One electron on the bare nuclei of C₃H₉N (SMILES CC(C)N)

The 13 nuclei of C₃H₉N are fixed by this idealized Z-matrix, in bohr and degrees:
C1
C2 C1 2.9
C3 C2 2.9 C1 111
N4 C2 2.75 C1 109.5 C3 121
H5 C1 2.05 C2 111 C3 179
H6 C1 2.05 C2 111.5 C3 −61
H7 C1 2.05 C2 110.5 C3 60
H8 C2 2.05 C1 109 H5 59
H9 C3 2.05 C2 111.5 C1 61
H10 C3 2.05 C2 111 C1 −179
H11 C3 2.05 C2 110.5 C1 −60
H12 N4 1.95 C2 109.5 C1 61
H13 N4 1.95 C2 109.5 C1 177
One nonrelativistic electron in ℝ³ has H = −½Δ − Σ Zᵢ/rᵢ in atomic units. We enclose the deepest levels of this ion, C₃H₉N³³⁺.

Bounds are rounded outwards (lower ones down, upper ones up). Percentages come from the printed numbers.

Near a nucleus Z, the other 12 attract by Φ + U₁ + U₂ + …, where the multipole Uₗ has the angular mean square (Mₗrˡ)²/(2l+1), so M₁ is the field. Its 1s level should be near e = −Z²/2 − Φ. Distances are shown rounded, but all sums use them unrounded.
C1: Φ = 6/2.9 + 6/4.78 + 7/4.61 + 3×1/2.05 + 1/4.06 + 1/5.29 + 1/6.57 + 1/5.24 + 1/5.01 + 1/6.32 ≈ 7.441, so e ≈ −25.441. The fields, 0.71 from C2, 0.33 from N4, 0.26 from C3, 0.24 from H5 and 8 more, combine to M₁ = 1.13; M₂ = 0.228 and M₃ = 0.193.
C2: Φ = 2×6/2.9 + 7/2.75 + 2×1/4.11 + 2×1/4.12 + 2×1/4.10 + 1/2.05 + 2×1/3.87 ≈ 9.149, so e ≈ −27.149. The fields, 0.93 from N4, 0.71 from C1, 0.71 from C3, 0.24 from H8 and 8 more, combine to M₁ = 0.660; M₂ = 0.217 and M₃ = 0.270.
C3: Φ = 6/4.78 + 6/2.9 + 7/4.61 + 1/6.57 + 1/5.29 + 1/5.24 + 1/4.06 + 3×1/2.05 + 1/6.32 + 1/5.01 ≈ 7.441, so e ≈ −25.441. The fields, 0.71 from C2, 0.33 from N4, 0.26 from C1, 0.24 from H9 and 8 more, combine to M₁ = 1.13; M₂ = 0.228 and M₃ = 0.193.
N4: Φ = 2×6/4.61 + 6/2.75 + 2×1/5.11 + 2×1/5.13 + 2×1/6.40 + 1/3.93 + 2×1/1.95 ≈ 7.156, so e ≈ −31.656. The fields, 0.79 from C2, 0.28 from C3, 0.28 from C1, 0.26 from H12 and 8 more, combine to M₁ = 1.27; M₂ = 0.323 and M₃ = 0.189.

Cutting space into disjoint balls and their exterior, with Neumann conditions, lowers every level. For a nucleus alone in a ball of radius d, the slopes of hydrogen's regular s and p solutions at Zd give floors, in units of Z²: N (d = 0.8) has its first two levels above −0.503×49 and −0.181×49; C (d = 0.9) has its first two levels above −0.504×36 and −0.183×36; H (d = 0.6) has no level under −2.557. In C2's ball the others attract by at most Σ Z/(distance − 0.9) ≈ 2×6/2 + 7/1.85 + 2×1/3.21 + 2×1/3.22 + 2×1/3.20 + 1/1.15 + 2×1/2.97, which rounds up to 13.2. The exterior's potential is harmonic, so it is lowest on some ball's surface. For each ball, here are that attraction, the floors under its first two levels, and the floor under the potential on its surface.
ball | others | first | second | surface
C1, C3 | 10.5 | −28.7 | −17.1 | −17.2
C2 | 13.2 | −31.4 | −19.8 | −19.9
N4 | 9.6 | −34.3 | −18.5 | −18.4
H8 (the worst H) | 11.6 | −14.2 | – | −13.3
So at most 4 levels lie under ρ = −19.9, set by C2's surface, and the ground energy is at least −34.3, against −578 for the united atom.

With that count, Temple's lower bound lies about σ²/(−19.9 − e) under the energy of a trial function with variance σ². A plain 1s has σ² ≈ M₁²/Z² + 9M₂²/2Z⁴ + 45M₃²/Z⁶. The factor 1 + Σ Uₗ(1/(lZ²) + r/((l+1)Z)), over l ≤ L, cancels those multipoles and gains about 9M₁²/4Z⁴ + 15M₂²/2Z⁶ + 525M₃²/8Z⁸.
C1: σ² ≈ 1.13²/36 + 0.228²/288 + 0.193²/1037 ≈ 0.036, and with every remainder bounded it is at most 0.036, costing 0.036/5.54 = 0.0065. Polarizing gains 0.0022 + 8.4×10⁻⁶ + 1.5×10⁻⁶, and leaves σ² ≤ 0.00042, 0.00011, 5.9×10⁻⁵ for L = 1, 2, 3.
C2: σ² ≈ 0.660²/36 + 0.217²/288 + 0.270²/1037 ≈ 0.012, and with every remainder bounded it is at most 0.013, costing 0.013/7.25 = 0.0018. Polarizing gains 0.00076 + 7.6×10⁻⁶ + 2.8×10⁻⁶, and leaves σ² ≤ 0.00025, 9.6×10⁻⁵, 1.2×10⁻⁵ for L = 1, 2, 3.
C3: σ² ≈ 1.13²/36 + 0.228²/288 + 0.193²/1037 ≈ 0.036, and with every remainder bounded it is at most 0.036, costing 0.036/5.54 = 0.0065. Polarizing gains 0.0022 + 8.4×10⁻⁶ + 1.5×10⁻⁶, and leaves σ² ≤ 0.00042, 0.00011, 5.9×10⁻⁵ for L = 1, 2, 3.
N4: σ² ≈ 1.27²/49 + 0.323²/534 + 0.189²/2614 ≈ 0.033, and with every remainder bounded it is at most 0.034, costing 0.034/11.8 = 0.0029. Polarizing gains 0.0015 + 6.7×10⁻⁶ + 4.1×10⁻⁷, and leaves σ² ≤ 0.00031, 4.0×10⁻⁵, 2.2×10⁻⁵ for L = 1, 2, 3.

Lehmann's method treats the 4 functions together: if (H−λ)(H−ρ) is negative on the span of m of them, m levels lie between λ and ρ. Terms between sites are bounded by Cauchy–Schwarz. This and Ritz's upper bounds take 0.6 s of interval arithmetic. The table has each level's enclosure without polarization, its widths before rounding as L grows, and the best enclosure.
level | near | L=0 | widths at L=1, 2, 3 | best | width/Φ
1 | N4 | [−31.6593, −31.6563] | 3×10⁻⁵, 3×10⁻⁶, 2×10⁻⁶ | [−31.657900, −31.657897] | 4×10⁻⁵%
2 | C2 | [−27.1510, −27.1492] | 3×10⁻⁵, 1×10⁻⁵, 2×10⁻⁶ | [−27.149979, −27.149976] | 3×10⁻⁵%
3 | C3 | [−25.4473, −25.4407] | 7×10⁻⁵, 2×10⁻⁵, 1×10⁻⁵ | [−25.44298, −25.44296] | 0.0003%
4 | C1 | [−25.4471, −25.4405] | 7×10⁻⁵, 2×10⁻⁵, 1×10⁻⁵ | [−25.44283, −25.44281] | 0.0003%

Only the rounding of the Z-matrix makes Φ differ within {C1, C3}, which symmetry would make equivalent. The C levels spread over at least 1.70, from C2 up to C1. To more digits C3's e is in [−25.4407423, −25.4407422], so level 3 lies between 0.00221 and 0.00224 below it. The balls' −34.3 was 8.3% too low.